A conformal image of the disc, of degree 6

The region is the image of |z| < 1 under f = z + z²/2 + z³/3 + z⁴/6 + z⁵/15 + z⁶/18. Bound the lowest eigenvalue λ of the continuum −∇² with a hard wall.

Bounds are rounded outwards (lower ones down, upper ones up). Gaps and percentages come from the printed bounds.

Here f′ = 1 + z + z² + 2z³/3 + z⁴/3 + z⁵/3. As (1 − z)f′ = 1 − z³/3 − z⁴/3 − z⁶/3 has a positive real part, f is close-to-convex and so one-to-one (Kaplan). Pulled back to the disc, with z = r exp(iθ), the problem is −∇²ψ = λ|f′|²ψ. The area is π(1 + 1/2 + 1/3 + 1/9 + 1/45 + 1/54) ≤ 1.98519π, so with j = 2.4048255…, Faber–Krahn gives λ ≥ j²/1.98519 ≥ 2.913. The trial state 1 − r² gives λ ≤ 1/(1/6 + 1/24 + 1/60 + 1/270 + 1/1890 + 1/3024) ≤ 4.357. The torsion function solves −∇²w₁ = |f′|² term by term:

source | term of w₁ | ∫source×w₁/π
1 | (1 − r²)/4 | 109/560
r² | (1 − r⁴)/16 | 0.06863
r⁴ | (1 − r⁶)/36 | 0.03552
4r⁶/9 | (1 − r⁸)/144 | 0.00970
r⁸/9 | (1 − r¹⁰)/900 | 0.00164
r¹⁰/9 | (1 − r¹²)/1296 | 0.00119
2r × cos θ | (r − r³)/4 × cos θ | 0.07335
2r³ × cos θ | (r − r⁵)/12 × cos θ | 0.03802
4r⁵/3 × cos θ | (r − r⁷)/36 × cos θ | 0.01558
4r⁷/9 × cos θ | (r − r⁹)/180 × cos θ | 0.00352
2r⁹/9 × cos θ | (r − r¹¹)/540 × cos θ | 0.00128
2r² × cos 2θ | (r² − r⁴)/6 × cos 2θ | 0.02218
4r⁴/3 × cos 2θ | (r² − r⁶)/24 × cos 2θ | 0.00905
2r⁶/3 × cos 2θ | (r² − r⁸)/90 × cos 2θ | 0.00306
4r⁸/9 × cos 2θ | (r² − r¹⁰)/216 × cos 2θ | 0.00147
4r³/3 × cos 3θ | (r³ − r⁵)/12 × cos 3θ | 11/2520
2r⁵/3 × cos 3θ | (r³ − r⁷)/60 × cos 3θ | 0.00147
2r⁷/3 × cos 3θ | (r³ − r⁹)/108 × cos 3θ | 0.00106
2r⁴/3 × cos 4θ | (r⁴ − r⁶)/30 × cos 4θ | 1/1575
2r⁶/3 × cos 4θ | (r⁴ − r⁸)/72 × cos 4θ | 0.00046
2r⁵/3 × cos 5θ | (r⁵ − r⁷)/36 × cos 5θ | 1/4536

The last column adds up to m₁ ≤ 0.48705. The disc with the same torsional rigidity πm₁ has a lower level (Kohler-Jobin), so λ ≥ j²/√(8m₁) ≥ 2.9297. Iterate −∇²wₙ₊₁ = |f′|²wₙ exactly, with mₙ = ∫|f′|²wₙ/π and m₀ = area/π. Then wₙ has the energy m₂ₙ₋₁/m₂ₙ, an upper bound, and the variance m₂ₙ₋₂/m₂ₙ − (m₂ₙ₋₁/m₂ₙ)². From below, Payne–Rayner's (∫ψ)² ≥ (4π/λ)∫ψ² gives λ²ⁿ⁺¹ ≥ 4/m₂ₙ, and Temple can use λ₂ ≥ 5.82, twice Faber–Krahn's bound (Krahn–Szegő).

n | m₂ₙ₋₁ | m₂ₙ | variance | Payne–Rayner | Temple | upper | Temple's gap/upper | time so far
1 | 0.487048811 | 0.159822468 | 3.13432 | 2.9251 | 1.916 | 3.0475 | 37% | 3 ms
2 | 0.0541079126 | 0.0184108448 | 0.044 | 2.9335 | 2.923 | 2.939 | 0.54% | 20 ms
3 | 0.00627019206 | 0.00213580552 | 0.00146 | 2.9342 | 2.93524 | 2.935751 | 0.017% | 80 ms

The best mixtures of the first two, three and four iterates put λ in [2.9289, 2.9362], [2.935616, 2.935635] and [2.935633, 2.935634]. Against the last upper bound, Faber–Krahn is 0.77% too low, and Kohler-Jobin 0.20%.